Masses 1, 4 and 10 with charges 2, 1 and 3 in a 3D trap, at coupling 0.2

In the 3D continuum (ħ = 1), with no exchange symmetry imposed,
H = p₁²/2 + p₂²/8 + p₃²/20 + r₁² + r₂²/2 + 3r₃²/2 + 0.4/r₁₂ + 1.2/r₁₃ + 0.6/r₂₃.
Bound the lowest energy E.

Final and intermediate bounds are rounded outwards (lower ones down, upper ones up), with their coefficients rounded in the safe direction. Gaps come from the printed bounds.

1. No repulsion. Dropping the positive repulsion leaves independent oscillators, so E ≥ (3/2)(√2 + 1/2 + √30/10) ≥ 3.692.

2. Tangents. By convexity in r², g/r ≥ 3g/(2d) − gr²/(2d³):
d = 1.5: 0.4/r₁₂ ≥ 0.4 − 0.119r₁₂²/2
d = 1.3: 1.2/r₁₃ ≥ 1.3846 − 0.547r₁₃²/2
d = 1.2: 0.6/r₂₃ ≥ 0.75 − 0.348r₂₃²/2
The potential is then at least 2.5346 + Σ Kᵢⱼrᵢ·rⱼ/2, with K = [1.334, 0.119, 0.547; 0.119, 0.533, 0.348; 0.547, 0.348, 2.105].

3. A sum of squares. For symmetric B and the mass matrix M, Σ ‖(∇ⱼ + (Br)ⱼ)ψ‖²/(2mⱼ) ≥ 0 says that the kinetic energy plus r·BM⁻¹Br/2 is at least (3/2)Σ Bᵢᵢ/mᵢ. B = [1.14, 0.07, 0.34; 0.07, 1.42, 0.41; 0.34, 0.41, 4.4] leaves
K − BM⁻¹B = [0.021615, 0.00041, 0.002625; 0.00041, 0.00719, −0.00175; 0.002625, −0.00175, 0.011375],
which is diagonally dominant, hence nonnegative. Dropping it, E ≥ 2.5346 + (3/2)(1.14 + 1.42/4 + 4.4/10) ≥ 5.437.

4. A Gaussian trial state. In exp(−r·Cr/20), ⟨pᵢ²⟩ = 0.15Cᵢᵢ, and each Cartesian component has the covariance 5C⁻¹. A component of rᵢⱼ has the variance σ² = 5(C⁻¹ᵢᵢ + C⁻¹ⱼⱼ − 2C⁻¹ᵢⱼ), and ⟨1/rᵢⱼ⟩ = √(2/π)/σ. Take C = [11, 1, 4; 1, 14, 4; 4, 4, 43], whose leading minors are 11, 153, 6211, with C⁻¹ = [586, −27, −52; −27, 457, −40; −52, −40, 153]/6211.
Kinetic energy: 0.075(11 + 14/4 + 43/10) = 1.41
Trap: (15/2)(2·586 + 457 + 3·153)/6211 ≤ 2.5214
Repulsion: √(2484.4/π)·(0.4/√1097 + 1.2/√843 + 0.6/√690) ≤ 2.1443
So E ≤ 1.41 + 2.5214 + 2.1443 ≤ 6.076.

Result: 5.437 ≤ E ≤ 6.076. The gap is 26.8% of the trial energy's rise above step 1, 2.384.

Second case. With no exchange symmetry imposed,
H = p₁²/2 + p₂²/8 + p₃²/20 + r₁² + r₂²/2 + 3r₃²/2 + 1/r₁₂ + 3/r₁₃ + 1.5/r₂₃.

1. No repulsion. As in the last case.

2. Tangents. By convexity in r², g/r ≥ 3g/(2d) − gr²/(2d³):
d = 1.8: 1/r₁₂ ≥ 0.8333 − 0.172r₁₂²/2
d = 1.6: 3/r₁₃ ≥ 2.8125 − 0.733r₁₃²/2
d = 1.5: 1.5/r₂₃ ≥ 1.5 − 0.445r₂₃²/2
The potential is then at least 5.1458 + Σ Kᵢⱼrᵢ·rⱼ/2, with K = [1.095, 0.172, 0.733; 0.172, 0.383, 0.445; 0.733, 0.445, 1.822].

3. A sum of squares. B = [1.02, 0.11, 0.51; 0.11, 1.13, 0.59; 0.51, 0.59, 3.82] leaves
K − BM⁻¹B = [0.025565, −0.001365, 0.001755; −0.001365, 0.016865, −0.003155; 0.001755, −0.003155, 0.015635],
which is diagonally dominant, hence nonnegative. Dropping it, E ≥ 5.1458 + (3/2)(1.02 + 1.13/4 + 3.82/10) ≥ 7.672.

4. A Gaussian trial state. Take C = [10, 1, 6; 1, 10, 6; 6, 6, 35], whose leading minors are 10, 99, 2817, with C⁻¹ = [314, 1, −54; 1, 314, −54; −54, −54, 99]/2817.
Kinetic energy: 0.075(10 + 10/4 + 35/10) = 1.2
Trap: (15/2)(2·314 + 314 + 3·99)/2817 ≤ 3.2988
Repulsion: √(1126.8/π)·(1/√626 + 3/√521 + 1.5/√521) ≤ 4.4907
So E ≤ 1.2 + 3.2988 + 4.4907 ≤ 8.990.

Result: 7.672 ≤ E ≤ 8.990. The gap is 24.9% of the trial energy's rise above step 1, 5.298.

Third case. With no exchange symmetry imposed,
H = p₁²/2 + p₂²/8 + p₃²/20 + r₁² + r₂²/2 + 3r₃²/2 + 2/r₁₂ + 6/r₁₃ + 3/r₂₃.

1. No repulsion. Dropping the positive repulsion leaves independent oscillators, so E ≥ (3/2)(√2 + 1/2 + √30/10) ≥ 3.69.

2. Tangents. By convexity in r², g/r ≥ 3g/(2d) − gr²/(2d³):
d = 2: 2/r₁₂ ≥ 1.5 − 0.25r₁₂²/2
d = 1.9: 6/r₁₃ ≥ 4.736 − 0.875r₁₃²/2
d = 1.8: 3/r₂₃ ≥ 2.5 − 0.515r₂₃²/2
The potential is then at least 8.736 + Σ Kᵢⱼrᵢ·rⱼ/2, with K = [0.875, 0.25, 0.875; 0.25, 0.235, 0.515; 0.875, 0.515, 1.61].

3. A sum of squares. B = [0.9, 0.18, 0.69; 0.18, 0.74, 0.78; 0.69, 0.78, 3.12] leaves
K − BM⁻¹B = [0.00929, 0.00088, 0.00362; 0.00088, 0.00486, 0.00314; 0.00362, 0.00314, 0.00836],
which is diagonally dominant, hence nonnegative. Dropping it, E ≥ 8.736 + (3/2)(0.9 + 0.74/4 + 3.12/10) ≥ 10.83.

4. A Gaussian trial state. Take C = [9, 2, 8; 2, 8, 7; 8, 7, 29], whose leading minors are 9, 68, 1243, with C⁻¹ = [183, −2, −50; −2, 197, −47; −50, −47, 68]/1243.
Kinetic energy: 0.075(9 + 8/4 + 29/10) ≤ 1.043
Trap: (15/2)(2·183 + 197 + 3·68)/1243 ≤ 4.628
Repulsion: √(497.2/π)·(2/√384 + 6/√351 + 3/√359) ≤ 7.305
So E ≤ 1.043 + 4.628 + 7.305 ≤ 12.98.

Result: 10.83 ≤ E ≤ 12.98. The gap is 23.1% of the trial energy's rise above step 1, 9.29.